Two electrons in a box with two barriers, in one dimension

Two electrons (ħ = m = 1) move in the continuum between hard walls at x = ±6, in the potential v(x) = χ[−2.5, −1.5] + 2χ[1.75, 2.25], where χ is 1 on its interval and 0 elsewhere. They have the softened Coulomb repulsion w(r) = 1/√(r² + 0.25). E is the lowest singlet, and E′ the lowest triplet.

Bounds, including those on w, one-electron levels and Onsager's cost, are rounded outwards (lower ones down, upper ones up). Tabulated gaps come from the printed numbers.

The lowest one-electron levels are:
orbital | free wavenumber | energy to first order in v | certified at least
1 | (1/12)π | 0.034 + 0.249 | 0.192
2 | (1/6)π | 0.137 + 0.248 | 0.261
3 | (1/4)π | 0.308 + 0.010 | 0.317
4 | (1/3)π | 0.548 + 0.241 | 0.815
5 | (5/12)π | 0.857 + 0.236 | 1.056
Dropping w gives E ≥ 2 × 0.192 = 0.384, and w ≥ w(12) ≥ 0.083 raises that to 0.467.

Onsager: w is positive definite, so the two electrons with countercharges 0.3 and 0.3 at −3.75 and 3.75 have energy ≥ 0, self-terms included. In place of their repulsion, v gains 0.3w(|x + 3.75|) + 0.3w(|x − 3.75|), at a cost of ½(2 + 0.3² + 0.3²)w(0) + 0.09w(7.5) ≤ 2.192. The new levels give E ≥ 2 × 0.393 − 2.192 = −1.406, worse than dropping w.

A preliminary trial state gives E ≤ 0.64. Bazley's inequality w ≥ P[P(w + c)⁻¹P]⁻¹P − c holds for any projection P and shift c > 0. If P keeps the orbital products with energy under the cutoff 0.64 + c, all others stay at or above 0.64, and a finite matrix gives the bound. For the orbitals (1,1) alone, ⟨w⟩ ≈ 0.669 would become 1/0.8266 − 0.7 ≈ 0.510 at c = 0.7. The cutoff 1.34 keeps eleven singlets and gives 0.638. The best trial state's main configurations in the first eight orbitals have these uncertified weights.
orbitals | energy | in that matrix's lowest state | in the best trial state
(2,2) | 2 × 0.261 = 0.522 | 0.3975 | 0.3980
(1,1) | 2 × 0.192 = 0.384 | 0.2927 | 0.2916
(1,3) | 0.192 + 0.317 = 0.509 | 0.2823 | 0.2828
(3,3) | 2 × 0.317 = 0.634 | 0.0198 | 0.0198
(1,2) | 0.192 + 0.261 = 0.453 | 0.0065 | 0.0065
(1,5) | 0.192 + 1.056 = 1.248 | 0.0007 | 0.0007
(2,3) | 0.261 + 0.317 = 0.578 | 0.0005 | 0.0005
all others | – | under 0.0005 | 0.0001

Rayleigh–Ritz gives upper bounds, and gaps are relative to w's effect, 0.255.
c | cutoff | states | lower | upper | gap | time
0.7 | 1.34 | 11 | 0.63894 | 0.63916 | 0.086% | 30 ms
3 | 3.64 | 35 | 0.638977 | 0.639018 | 0.016% | 30 ms
10 | 10.64 | 116 | 0.638979 | 0.639013 | 0.013% | 40 ms
30 | 30.64 | 342 | 0.638979 | 0.639013 | 0.013% | 0.13 s
At the fixed cutoff 10.64, c = 0.5 gives 0.638977, c = 5 gives 0.638979, c = 10 gives 0.638979 and c = 11 gives only the omitted states' 10.64 − 11 = −0.36. Altogether 0.638979 ≤ E ≤ 0.639013. Even without w, the enclosures of the orbital energies would leave a gap of 5.4×10⁻⁵.

The same method encloses the other state.
state | bound without w | main orbitals and weight | lower | upper | minus E
lowest triplet | 0.453 | (1,2), 77% | 0.639464 | 0.639497 | [0.000451, 0.000518]

Other repulsions give:
w | E | E′ − E
0.1/√(r² + 0.25) | [0.44163, 0.44169] | [0.03574, 0.03585]
0.25/√(r² + 0.25) | [0.49502, 0.49508] | [0.01399, 0.01410]
0.5/√(r² + 0.25) | [0.55289, 0.55294] | [0.00375, 0.00385]
1.5/√(r² + 0.25) | [0.71388, 0.71392] | [0.00005, 0.00013]